Exactly solvable pieces for the spin-1 Heisenberg model on the bilayer kagome lattice, J = (1, 3/4)

Spins 1 sit on the infinite bilayer kagome lattice. Its 2D cell has six sites (A1 to A6), and A2(0,1) is A2 shifted by (0,1) cells. Each cell's 15 bonds form two symmetry classes:
class 1, J₁ = 1: A1–A2, A1–A2(0,1), A1–A3, A1–A3(−1,1), A2–A3, A2–A3(−1,0), A4–A5, A4–A5(−1,1), A4–A6, A4–A6(0,1), A5–A6, A5–A6(1,0) (in a layer, making separate nets)
class 2, J₂ = 3/4: A1–A4, A2–A6, A3–A5 (rungs, making dimers)
H = Σ J Sᵢ·Sⱼ counts each bond once, with ħ = 1. Bound the ground-state energy per site, e.

Decimal bounds are rounded outwards (lower ones down, upper ones up). Gaps and percentages come from the printed numbers.

Let cₖ be the mean of ⟨S·S⟩ over class k. The classes have 2 and 1/2 bonds per site, so e = 2c₁ + (3/8)c₂. An operator inequality on a small piece, averaged over its symmetry copies, constrains c₁ and c₂ in any state. Minimizing e under such constraints gives a lower bound. A piece's sites are numbered as listed, and a sum of spins shares its letter with its quantum number.

Single bonds allow −2 ≤ c₁, c₂ ≤ 1, so e ≥ −19/4, with the optimum c = (−2, −2).

Stars.
(a) On the four-arm star {A1, A2, A3, A2(0,1), A3(−1,1)}, K = S₂+S₃+S₄+S₅ and T = S₁+K give S₁·K = (1/2)T(T+1) − (1/2)K(K+1) − 1, with minimum −5 at (K, T) = (4, 3) (next −4 at (3, 2), then −3 at (2, 1)). Its four bonds of class 1 give 4c₁ ≥ −5, which the last optimum's −8 violates.
(b) On the five-arm star {A1, A2, A3, A4, A2(0,1), A3(−1,1)}, K = S₂+…+S₆ and T = S₁+K give S₁·K = (1/2)T(T+1) − (1/2)K(K+1) − 1, with minimum −6 at (K, T) = (5, 4) (next −5 at (4, 3), then −4 at (3, 2)). Its bonds 1–2, 1–3, 1–5, 1–6 (class 1) and 1–4 (class 2) give 4c₁ + c₂ ≥ −6, which the last optimum's −10 violates.
By (a) and (b), e = (1/8)(4c₁) + (3/8)(4c₁ + c₂) ≥ −5/8 − 9/4 = −23/8, now at c = (−5/4, −1).

Simplices.
(c) On the triangle {A1, A2, A3}, T = S₁+S₂+S₃ gives S₁·S₂ + S₁·S₃ + S₂·S₃ = (1/2)T(T+1) − 3, with minimum −3 at T = 0 (next −2 at 1, then 0 at 2). Its three bonds of class 1 give 3c₁ ≥ −3, which the last optimum's −15/4 violates.
By (b) and (c), e = (3/8)(4c₁ + c₂) + (1/6)(3c₁) ≥ −9/4 − 1/2 = −11/4, now at c = (−1, −2).

Complete multipartite pieces gain nothing, as c = (−1, −2) still satisfies the one inequality kept for these pieces: 2c₁ + 2c₂ ≥ −6, from equal weights on the square {A1, A5, A3, A4} (opposite corners first).

Pieces with weighted inner bonds.
(d) On the bow tie {A1, A2, A3, A2(0,1), A3(−1,1)}, K = S₂+S₃, L = S₄+S₅, M = K+L and T = S₁+M give 2S₁·M + S₄·S₅ + S₂·S₃ = T(T+1) − M(M+1) + (1/2)L(L+1) + (1/2)K(K+1) − 6, with minimum −8 at (K, L, M, T) = (1, 1, 2, 1), (1, 2, 3, 2) and (2, 2, 4, 3) (next −7 at (0, 1, 1, 0) and (0, 2, 2, 1)), up to swapping like groups of sites. Its six bonds of class 1, counted with their weights, give 10c₁ ≥ −8, which the last optimum's −10 violates.
(e) On the 6-site piece {A1, A4, A2, A3, A2(0,1), A3(−1,1)}, K = S₃+S₄, L = S₅+S₆, M = S₂+K+L and T = S₁+M give 2S₁·M + S₅·S₆ + S₃·S₄ = T(T+1) − M(M+1) + (1/2)L(L+1) + (1/2)K(K+1) − 6, with minimum −10 at (K, L, M, T) = (1, 1, 3, 2), (1, 2, 4, 3) and (2, 2, 5, 4) (next −9 at (0, 1, 2, 1) and (0, 2, 3, 2)), up to swapping like groups of sites. Its bonds 1–3, 1–4, 1–5, 1–6, 3–4, 5–6 (class 1) and 1–2 (class 2), counted with their weights, give 10c₁ + 2c₂ ≥ −10, which the last optimum's −14 violates.
By (d) and (e), e = (1/80)(10c₁) + (3/16)(10c₁ + 2c₂) ≥ −1/10 − 15/8 = −79/40, now at c = (−4/5, −1).

Trial states give upper bounds.
Point the spins in a plane, with A1 at 0°, A2 at 120°, A3 at 240°, A4 at 180°, A5 at 60°, A6 at 300° in every cell. Then c₁ = cos 120° and c₂ = cos 180°, so e ≤ −11/8 = −1.375.
Put A3, A4 and A6 down and A1, A2 and A5 up in every cell. Then 8 of 12 and 3 of 3 bonds are antiparallel, so c = (−1/3, −1) and e ≤ −25/24 < −1.0416.
On each antiparallel bond, with i up and j down, now apply exp(−2iθ SˣᵢSʸⱼ), and write s = sin θ, u = cos θ. These gates commute, and a partner of spin S shortens a site's mean spin by u^(2S). Summing 2S over a site's partners gives m = 6 (A1, A2, A4, A6) and 10 (A3, A5). With g = uᵐ⁻¹, a gated bond's ⟨S·S⟩ is multiplied by gᵢgⱼ + s(gᵢ + gⱼ), and any other's by u^(2S) for each partner that its ends don't share:
  c₁ = (1/3)u⁸ − (2/3)u¹⁴ − (2/3)su⁵ − (2/3)su⁹
  c₂ = −(2/3)u¹⁰ − (1/3)u¹⁸ − (4/3)su⁵ − (2/3)su⁹
At s = 0.17, c ≈ (−0.45115, −1.14172) and e ≤ −1.3304.
Or isolate the triangles {A1, A2, A3} and {A4, A5, A6}, repeated in every cell. Rotation-averaged ground states make all other bonds vanish. On {A1, A2, A3}, the levels are those of (c). So e ≤ (−2 × 3)/6 = −1.

Each row keeps the pieces above it, except in the last column. Gaps run from the exact fractions above to the −11/8 of the coplanar state, relative to its magnitude.
pieces added | inequalities kept for these pieces (the strongest for each left side) | e ≥ | gap | e ≥ from these and single bonds
single bonds | 4 | −4.7500 | 245% | −4.7500
stars | 5 | −2.8750 | 109% | −2.8750
simplices | 1 | −2.7500 | 100% | −2.7500
complete multipartite pieces | 1 | −2.7500 | 100% | −4.3750
pieces with weighted inner bonds | 13 | −1.9750 | 44% | −1.9750
The last column also rests on:
  for simplices, e = (3/8)c₂ + (2/3)(3c₁) ≥ −3/4 − 2 = −11/4
  for complete multipartite pieces, e = (13/8)c₁ + (3/16)(2c₁ + 2c₂) ≥ −13/4 − 9/8 = −35/8
Of the inequalities kept in all rows together, 14 aren't printed above, as no bound in the table needs them.

So −1.9750 ≤ e ≤ −1.3750. The coplanar state, with c = (−1/2, −1), leaves slack 3 in (d) and 3 in (e). Multiplied by 1/80 and 3/16, that is 6% and 94% of the gap of 3/5. With e ≤ −11/8, single bonds and the lettered inequalities force −0.800 ≤ c₁ ≤ −0.312; c₂ ≤ 0.600.

Varying J₂ alone needs no new inequality. The bound is then a broken line:
J₂ | optimal c | e ≥
0 to 4/5 | (−4/5, −1) | −8/5 − (1/2)J₂
4/5 to 2 | (−3/5, −2) | −6/5 − J₂